One qubit and two modes with transverse coupling

With Pauli matrices X, Y, Z and untruncated oscillators a and b, in units of a's quantum,
H = 0.5Z + a†a + 0.5b†b + X(a + a†) + 0.4X(b + b†).
Bound the ground energy E from below, by sums of squares and by constraints on the ground state's moments.

Bounds are rounded outwards (lower ones down, upper ones up). Gaps and percentages come from the printed numbers, unless stated otherwise.

H is real and commutes with Z(−1)^(a†a + b†b). A Ritz state with up to 16 quanta gives E ≤ −1.4001325, which is S ≈ 0.900 below the uncoupled level at −0.500. Dropping the squares A†A with A = X + a and 0.5A†A with A = 0.8X + b leaves −1.32 + 0.5Z, so E ≥ −1.8200, a gap of 0.47 S.

Any other squares A†A may be dropped too, if what remains acts on the qubit alone. Letting A combine a, a†, b, b† and qubit operators of the same symmetry gives −1.5170, closing 72% of that gap. Further terms in A, the best pair first:
Za and Za†: −1.4523, 88% closed (in their place, the pair with Zb would reach about −1.4695).
Zb and Zb†: −1.4417, 90% closed.

Pruned and rounded, such a certificate is H = R + Σ Qᵢⱼvᵢ†vⱼ, with Q positive semidefinite and given by its lower triangle:
v = (X, iY, a, a†, b, b†, Za, Za†),
Q = [0.829; −0.27, 0.569; 0.437, −0.056, 0.465; 0.043, −0.037, 0.001, 0.015; 0.353, −0.041, −0.017, 0.001, 0.48; 0.047, −0.041, −0.001, 0.017, 0, 0.02; −0.04, 0.469, 0.02, 0, 0.023, 0.002, 0.492; −0.059, 0.051, 0, −0.02, −0.002, −0.023, −0.001, 0.028].
Expanding reproduces H's terms with oscillators, for example:
Xa: 0.437 + 0.043 + 0.469 + 0.051 = 1
Xb: 0.353 + 0.047 = 0.4
a†a: 0.465 + 0.015 + 0.492 + 0.028 = 1
b†b: 0.48 + 0.02 = 0.5
iYa: 0.04 − 0.059 + 0.056 − 0.037 = 0
iYb: 0.041 − 0.041 = 0
a²: 0.001 − 0.001 = 0
ab: −0.001 + 0.001 = 0
b†a: −0.017 + 0.017 = 0
Za†a: 2·0.02 − 2·0.02 = 0
What remains is R = −1.461, so E ≥ −1.461. This short version closes 86% of the first gap.

Allowing every A that is linear in the oscillators is the same as minimizing ⟨H⟩ over moments of degree 2 with all ⟨A†A⟩ ≥ 0, and gives −1.4417. An eigenstate also has ⟨[H, O]⟩ = 0, which that optimum violates. Of the most violated cases, these four gain most, with shares from unrounded bounds:
[H, Xa] = −1 − Xa + iYa has the mean 0.080. Imposed alone, it closes 13% of what is left.
[H, Xb] = −0.4 − 0.5Xb + iYb has the mean 0.059. Imposed alone, it closes 11% of what is left.
[H, iYb] = −0.4Z + Xb − 0.5iYb − 2(Zab + Za†b) − 0.8(Zb² + Zb†b) has the mean 0.062. Imposed alone, it closes under 1% of what is left.
[H, iYa] = −Z + Xa − iYa − 2(Za² + Za†a) − 0.8(Zab + Zb†a) has the mean 0.079. Imposed alone, it closes under 1% of what is left.
A ground state has ⟨O†[H, O]⟩ ≥ 0 as well, since O cannot lower its energy. The cases that limit the fourth moments are
O = a²: ⟨2Xa†²a + 2a†²a²⟩ ≤ 0.
O = ab: ⟨0.4Xa†b†a + Xa†b†b + 1.5a†b†ab⟩ ≤ 0.
O = b²: ⟨0.8Xb†²b + b†²b²⟩ ≤ 0.

In the table O runs over the products whose commutator fits the degree, and ⟨Oᵢ†[H, Oⱼ]⟩ is a positive matrix.
constraints | moments | lower bound | gap/S | time
degree 2: squares | 17 | −1.4417 | 0.046 | 10 ms
and [H, O] | 17 | −1.4136 | 0.015 | 10 ms
and O†[H, O] | 17 | −1.4136 | 0.015 | 30 ms
degree 4: squares alone | 75 | −1.4417 | 0.046 | 50 ms
and O†[H, O] for O = a², ab, b² | 75 | −1.4075 | 0.0082 | 40 ms
and [H, O] | 75 | −1.4023 | 0.0024 | 50 ms
and O†[H, O] | 75 | −1.4001343 | 2.0e-6 | 0.1 s
Squares of degree 4 alone gain nothing, as their quartic terms cannot cancel. The solver's residuals are bounded with the ground state's ‖aᵏψ‖ ≤ 1 and ‖bᵏψ‖ ≤ 0.8ᵏ, which follow from taking those powers for O. Maximizing ⟨H⟩ under the last row's constraints gives E ≤ −1.400095 with no trial state.

With ⟨H⟩ held below the Ritz bound, the sixth row encloses these moments of the equal mixture of ground states:
moment | first row's optimum (uncertified) | proved
⟨Z⟩ | −0.337 | [−0.31, −0.28]
⟨Xa⟩ | −0.922 | [−0.91, −0.89]
⟨Xb⟩ | −0.705 | [−0.69, −0.67]
⟨a²⟩ | 0.922 | [0.89, 0.91]
⟨a†a⟩ | 0.876 | [0.83, 0.86]
⟨b†b⟩ | 0.517 | [0.48, 0.51]